Casimir bounds for Ni₈Cu₂ as an octagonal bipyramid

Sites 1…8 are Ni²⁺ (s = 1); sites 9, 10 are Cu²⁺ (s = 1/2). H = Σ J Sᵢ·Sⱼ over 24 bonds (model values, cm⁻¹):
J = 40 on 1–9, 1–10, 2–9, 2–10, 3–9, 3–10, 4–9, 4–10, 5–9, 5–10, 6–9, 6–10, 7–9, 7–10, 8–9, 8–10
J = 8 on 1–2, 1–8, 2–3, 3–4, 4–5, 5–6, 6–7, 7–8
Bound E₀, the lowest of its 26,244 energies, by splitting H into solvable pieces.

Bounds are rounded outwards (lower ones down, upper ones up). Gaps come from the printed bounds.

If H is a sum of pieces, E₀ is at least the sum of their lowest eigenvalues. S(A) sums the spins on the sites A, so S(A)² = Σ s(s+1) + 2Σ Sᵢ·Sⱼ. Two such spins of sizes a and b, coupled to c (written a ⊗ b → c), have S(A)·S(B) = [c(c+1) − a(a+1) − b(b+1)]/2. Images are under the 32 symmetries generated by (2 8)(3 7)(4 6), (9 10) and (1 2 3 4 5 6 7 8).

Minimizing each bond, E₀ ≥ −8×8×1×(1 + 1) − 16×40×(1/2)×(1 + 1) = −768. That would need S₉·S(1…8) = −8×1 = −8, below its minimum −4.5.

A star is a site with some of its neighbours. A linear program shares the couplings among stars:
  36 S₉·S(1…8) ≥ −36×(1/2)×(8 + 1) = −162; likewise S₁₀·S(1…8)
  4 S₁·S(2,8,9,10) ≥ −4×1×(3 + 1) = −16 [8 images]
Pairs in several pieces get their full J: 2×4 = 8 on 1–2; 36 + 4 = 40 on 1–9 (and pairs equivalent by symmetry). So E₀ ≥ −2×162 − 8×16 = −452. No weights do better: ⟨Sᵢ·Sⱼ⟩ = −1.4375 on 1–2, 1–8, 2–3, 3–4, 4–5, 5–6, 6–7, 7–8; −0.5625 on 1–9, 1–10, 2–9, 2–10, 3–9, 3–10, 4–9, 4–10, 5–9, 5–10, 6–9, 6–10, 7–9, 7–10, 8–9, 8–10 obeys all such inequalities at this energy. But it makes S(1,2,9)² = 4.75 + 2×(−1.4375 − 2×0.5625) = −0.375, below its minimum 0.75.

Adding triangles:
  32 S₉·S(1…8) ≥ −32×(1/2)×(8 + 1) = −144; likewise S₁₀·S(1…8)
  2 S(1,2,9)² ≥ 2×(1/2)×(3/2) = 1.5 [16 images]
Pairs in several pieces get their full J: 2×4 = 8 on 1–2; 32 + 2×4 = 40 on 1–9 (and pairs equivalent by symmetry). Subtract the squares' s(s+1) terms, 32×0.75 + 64×2 = 152. So E₀ ≥ −2×144 + 16×1.5 − 152 = −416. Bicliques such as S(9,10)·S(1…8) gain nothing.

S(A)², S(B)² and S(A)·S(B) commute, so mixed pieces are solvable too, bonded or not:
  40 S₉·S(1…8) + 1.2 S(1…8)² is least at 1/2 ⊗ 8 → 15/2: 40×(−4.5) + 1.2×72 = −93.6 [2 images]
  −2.4 S(1,2)·S(4,5) + 0.8 S(1,2)² + 0.8 S(4,5)² is least at 2 ⊗ 2 → 4: −2.4×4 + 0.8×6 + 0.8×6 = 0 [8 images]
  −2.4 S₁·S₃ ≥ −2.4×1×1 = −2.4; likewise S₁·S₇, S₂·S₄, S₂·S₈, S₃·S₅, S₄·S₆, S₅·S₇ and S₆·S₈
Pairs in several pieces get their full J: 2×2.4 + 2×1.6 = 8 on 1–2; 2×2.4 − 2×2.4 = 0 on 1–3, 1–4, 1–5 (and pairs equivalent by symmetry). Subtract the squares' s(s+1) terms, 44.8×2 = 89.6. So E₀ ≥ −2×93.6 − 8×2.4 − 89.6 = −296.

Any state's mean energy bounds E₀ from above. A collinear state with 9, 10 down frustrates 1–2, 1–8, 2–3, 3–4, 4–5, 5–6, 6–7, 7–8 and gives −16×20 + 8×8 = −256. In a coupled state Sᵢ acts as gᵢS(A) (projection theorem), with g = 1 at first. Joining A to B adds the energy K times the product S(A)·S(B), where K = Σ J gᵢgⱼ over the bonds between them:
  Align S(1…8) to 8: g = 1/8, inner bonds 8×8×1 = 64.
  Align S(9,10) to 1: g = 1/2.
  S(1…8) with S(9,10), 8 ⊗ 1 → 7: product (56 − 72 − 2)/2 = −9, K = 16×40×(1/8)×(1/2) = 40, energy −360.
So E₀ ≤ 64 − 360 = −296, with S = 7.

method | certified E₀ | relative gap to −296.00
24 bonds | ≥ −768.00 | 159%
+ 582 stars | ≥ −452.00 | 53%
+ 16 triangles | ≥ −416.00 | 41%
+ 271 bicliques | ≥ −416.00 | 41%
18 pieces as above | ≥ −296.00 | 0
SDP, ⟨O†O⟩ ≥ 0 for O linear in the spins (6 moments, <0.1 s) | ≥ −655.84 | 122%
SDP, O quadratic (69 moments, 0.2 s) | ≥ −296.001 | <0.001%
collinear | ≤ −256.00 | 14%
coupled | ≤ −296.00 | 0

The bounds meet: E₀ = −296 cm⁻¹ exactly, and the coupled state minimizes every piece of the last split at once.